Quantum bond vibrations in a C₁₂H₁₀ skeleton with one five-membered ring and one seven-membered ring

In a Su–Schrieffer–Heeger model without Coulomb terms, 12 π electrons in all, each of spin ½, move on 12 carbon atoms, bonded along 1–2–3–4–5–6–7–3, 5–12–11–10–9–8–6. The one-electron matrix h has −t on each of the 13 bonds, and each t is the coordinate of its own untruncated oscillator, with the potential (t − 1)²/κ and the quantum ω. In units of an unstrained bond's hopping, κ = 0.8 and ω = 0.05. Enclose the ground energy E, counted from the free oscillators' zero-point energy.

Bounds are rounded outwards (lower ones down, upper ones up), and both terms of a bond's energy are rounded so as to lower it. The tables' gaps come from the printed numbers.

At t = 1, det(x + h) = (x + 2)(x⁴ + x³ − 3x² − x + 1)(x⁷ − 3x⁶ − 3x⁵ + 13x⁴ − x³ − 12x² + 2x + 2). The occupied Hückel levels are −2.365, −1.779, −1.356, −1.323, −0.601, −0.477, which before rounding give −15.800. A Lewis structure that doubles 1–2, 3–4, 5–12, 6–7, 8–9, 10–11, at t = 1.8, gives E ≤ −6·2.8 = −16.8.

At any geometry the electrons' energy is at least −tr|X|, with X = h − μ, and tr|X| ≤ tr(A + XA⁻¹X)/2 for every matrix A > 0. That is quadratic in the t's, so H lies above a set of softened harmonic oscillators. For μ = 0 and a diagonal A, each atom adds −A/2. A bond gains −ct², with c the mean of 1/A on its two atoms, and its ground energy is −c/(1 − κc) + (ω/2)(√(1 − κc) − 1).
A = 2.3, as in McClelland's bound, gives E ≥ −12·1.15 − 13(0.6667 + 0.0049) = −22.5308. Better, take A = 1.7 on the one atom with one bond, 2.2 on the eight atoms with two bonds and 2.6 on the three atoms with three bonds:
one bond of type 1–2: c = 195/374, 1 − κc = 109/187, energy −0.8945 − 0.006
four bonds of type 2–2: c = 5/11, 1 − κc = 7/11, energy −0.7143 − 0.0051
seven bonds of type 2–3: c = 60/143, 1 − κc = 95/143, energy −0.6316 − 0.0047
one bond of type 3–3: c = 5/13, 1 − κc = 9/13, energy −0.5556 − 0.0042
So E ≥ −(1·1.7 + 8·2.2 + 3·2.6)/2 − 1·0.9005 − 4·0.7194 − 7·0.6363 − 1·0.5598 = −22.342.

From above, relaxing the bonds to t = 1 + κp, with p the bond order, moves the levels to −3.43, −2.65, −2.08, −1.99, −1.01, −0.76, at an elastic cost of 4.034. From the unrounded levels, that determinant gives E ≤ −19.810, and mixing in states with one phonon and one electron–hole pair gives E ≤ −19.835 (20 ms). The unrounded levels' HOMO–LUMO gap goes from 0.837 to 1.338. The tables give upper minus lower bound relative to the upper bound's gain over Hückel, here 4.035. The choice A = |X|, with μ at the Fermi level, makes the inequality exact at one geometry. At the relaxed one its diagonal is 1.64, 2.07, 2.26, 1.84, 2.25, 2.25, 1.84, 1.90, 1.99, 1.93, 1.99, 1.90. The first two rows are worked above, and each later bound is a separate certificate with a full matrix A.
A | E ≥ | gap
a number | −22.5308 | 67%
by number of bonds | −22.342 | 62%
|X| with every t ≈ 1.49 | −20.164 | 8.2%
|X| at the relaxed geometry | −19.919 | 2.1%
optimized (20 ms) | −19.918 | 2.1%

At the relaxed geometry the comparison potential touches the true one and is convex, so for classical nuclei that geometry is the global minimum (to 10⁻⁶ in energy). The optimized A leaves frequencies of 0.51, 0.54, 0.55, 0.60, 0.63, 0.64, 0.66, 0.72, 0.74, 0.78, 0.78, 0.81, 0.83 times ω. Against the determinant it loses 0.108, 1.1% of that in the potential's minimum and 98.9% in zero-point energy, while the phonon admixture gains 0.025. Uncertified:
bonds | Hückel p | relaxed t | mean t in the lower bound
1–2 | 0.90 | 1.75 | 1.75
2–3 | 0.42 | 1.27 | 1.27
3–4, 3–7 | 0.60 | 1.49 | 1.49
4–5, 6–7 | 0.61 | 1.50 | 1.49
5–6 | 0.39 | 1.28 | 1.28
5–12, 6–8 | 0.58 | 1.47 | 1.46
8–9, 11–12 | 0.67 | 1.53 | 1.53
9–10, 10–11 | 0.64 | 1.51 | 1.51

one change | range of relaxed t | E ≥, relaxed A | E ≥, optimized A | E ≤ | gap
ω = 0.03 | as above | −19.876 | −19.876 | −19.825 | 1.3%
ω = 0.3 | as above | −20.457 | −20.419 | −19.940 | 12%
ω = 0.5 | as above | −20.888 | −20.794 | −20.010 | 19%
ω = 1 | as above | −21.965 | −21.664 | −20.150 | 35%
κ = 0.1 | 1.04 to 1.09 | −16.315 | −16.315 | −16.302 | 2.6%
κ = 0.2 | 1.08 to 1.18 | −16.830 | −16.830 | −16.805 | 2.5%
κ = 0.3 | 1.11 to 1.28 | −17.345 | −17.344 | −17.309 | 2.3%
κ = 1.2 | 1.37 to 2.14 | −21.986 | −21.982 | −21.863 | 2.0%
κ = 1.5 | 1.44 to 2.43 | unstable | −23.542 | −23.388 | 2.0%